Weighted clusters for the mixed-field Ising antiferromagnet on the stacked Lieb lattice, J = (1, 1, 1), g = 2.5, h = 1.2

Spins 1/2 with Pauli matrices X, Y, Z sit on the infinite stacked Lieb lattice (identical layers directly above each other). Its 3D cell has three sites (A, B1, B2), and B1(0,1,0) is B1 shifted by (0,1,0) cells. Each cell's seven bonds form three symmetry classes:
class 1, J₁ = 1: A–B1, A–B1(0,1,0), A–B2, A–B2(1,0,0) (in a layer, making sheets)
class 2, J₂ = 1: A–A(0,0,1) (between layers, making chains)
class 3, J₃ = 1: B1–B1(0,0,1), B2–B2(0,0,1) (between layers, making chains)
H = Σ J ZᵢZⱼ − h Σ Xᵢ − g Σ Zᵢ counts each bond once, with g = 2.5 and h = 1.2. Bound the ground-state energy per site, e.

Bounds are rounded outwards (lower ones down, upper ones up). Gaps and percentages come from the printed numbers.

Let z₁, z₂, z₃ be the means of ⟨ZZ⟩ over each class, x(A), x(B) those of ⟨X⟩ over each letter's sites and m(A), m(B) those of ⟨Z⟩ over each letter's sites. Then e = (4/3)z₁ + (1/3)z₂ + (2/3)z₃ − 0.4 x(A) − 0.8 x(B) − (5/6)m(A) − (5/3)m(B). A site's X term anticommutes with its half of its bonds plus its Z term, of norm 5.5 at an A site and 4.5 at a B site. Their squares add, so e ≥ −(1/3)√(1.2² + 5.5²) − (2/3)√(1.2² + 4.5²) ≥ −4.9813.

Any state bounds e from above. These repeat a unit along the given cell vectors, perhaps with commuting or disjoint gates on top, so that interval arithmetic can evaluate them on the infinite lattice.
optimized unit | repeated by | e ≤
six unentangled spins | (1,0,0) (0,1,0) (0,0,2) | −2.5629
six spins with 14 commuting gates exp(−iθSᶻSᶻ), one a bond, in local axes | (1,0,0) (0,1,0) (0,0,2) | −2.5645
one 16-site and one 8-site cluster | (1,1,0) (1,−1,2) (1,−1,−2) | −2.5639
one 12-site cluster joined by one 4-site, two 3-site and one 2-site gate | (1,1,0) (1,0,−2) (1,−1,0) | −2.5644

For Anderson's cluster bound, spread one cell's total couplings, 4 for z₁, 1 for z₂, 2 for z₃, −1.2 for x(A), −2.4 for x(B), −2.5 for m(A) and −5 for m(B), over the matching terms in a cluster, to make an operator W. Averaged over its symmetry copies, ⟨W⟩ = 3e in the ground state, so e ≥ λ/3 for its lowest eigenvalue λ. The weights can be tuned, and other terms added with weights that cancel over equivalent places, since neither changes that average. These are four of 36 clusters tried with tuned weights, each the best trade-off of bound and simplicity in its size range:
I, a class-3 bond with four of its six neighbours: B1, B1(0,0,1), A, A(0,−1,0), A(0,0,1), A(0,−1,1)
II, a class-3 bond with its six neighbours: B1, B1(0,0,1), B1(0,0,−1), B1(0,0,2), A, A(0,−1,0), A(0,0,1), A(0,−1,1)
III, a class-2 bond with eight of its ten neighbours: A, A(0,0,1), B1, B2, B1(0,1,0), B1(0,0,1), B2(1,0,0), B2(0,0,1), B1(0,1,1), B2(1,0,1)
IV, a class-3 bond with its six neighbours and four further sites: B1, B1(0,0,1), B1(0,0,−1), B1(0,0,2), A, A(0,−1,0), A(0,0,1), A(0,−1,1), B1(0,1,0), B1(0,−1,0), B1(0,1,1), B1(0,−1,1)

The table has certified lower bounds on e, with the number of free weights in brackets. The gap is from a row's best bound to the best trial state's energy, relative to that energy's magnitude, 2.5645.
cluster | sites | bonds by class | equal weights | tuned weights | added pair terms | added three-site terms | gap | seconds
I | 6 | 4+2+1 | −2.5699 | none free | none free | none free | 0.21% | <0.1
II | 8 | 4+2+3 | −2.9338 | −2.5672 (3) | −2.5667 (13) | −2.5666 (45) | 0.082% | 2
III | 10 | 8+1+4 | −2.5669 | none free | none free | none free | 0.094% | 0.2
IV | 12 | 8+2+5 | −2.7311 | −2.5660 (7) | −2.5654 (37) | not run | 0.035% | 8
On IV, tuned weights close 99% of the gap from −2.7311 and added pair terms 0.36%.

Number the sites of I from 1 to 6. Equal weights put 1 for z₁ on 1–3, 1–4, 2–5, 2–6; 0.5 for z₂ on 3–5, 4–6; 2 for z₃ on 1–2; −0.3 for x(A) on 3, 4, 5, 6; −1.2 for x(B) on 1, 2; −0.625 for m(A) on 3, 4, 5, 6; −2.5 for m(B) on 1, 2. Interval Cholesky factorization proves W ≥ −7.7095, so e ≥ −2.5699.

The best lower bound is the table's entry for IV with added pair terms, whose certificate isn't printed. So −2.5654 ≤ e ≤ −2.5645. Diagonalizing 12 sites with periods (1,1,0) (1,0,−2) (1,−1,0) gives an uncertified −2.5646.

Reusing cluster III, without added terms, at other values of h gives these bounds, beside some of its uncertified means:
h | e ≥ | x(A) | x(B)
0.45 | −2.3676 | 0.09 | 0.18
0.7 | −2.4152 | 0.14 | 0.27
0.95 | −2.4820 | 0.20 | 0.36
1.45 | −2.6697 | 0.32 | 0.51
1.7 | −2.7909 | 0.40 | 0.59
2.2 | −3.0915 | 0.58 | 0.73
Used as a trial state at another h, the original ground state has energy e + (−(1/3)x(A) − (2/3)x(B))(h − 1.2), which can't be below that row's bound. Since e ≤ −2.5645, h = 1.45 gives (1/3)x(A) + (2/3)x(B) ≤ (−2.6697 + 2.5645)/(−0.25) ≤ 0.421 and h = 0.95 gives (1/3)x(A) + (2/3)x(B) ≥ (−2.4820 + 2.5645)/0.25 ≥ 0.330.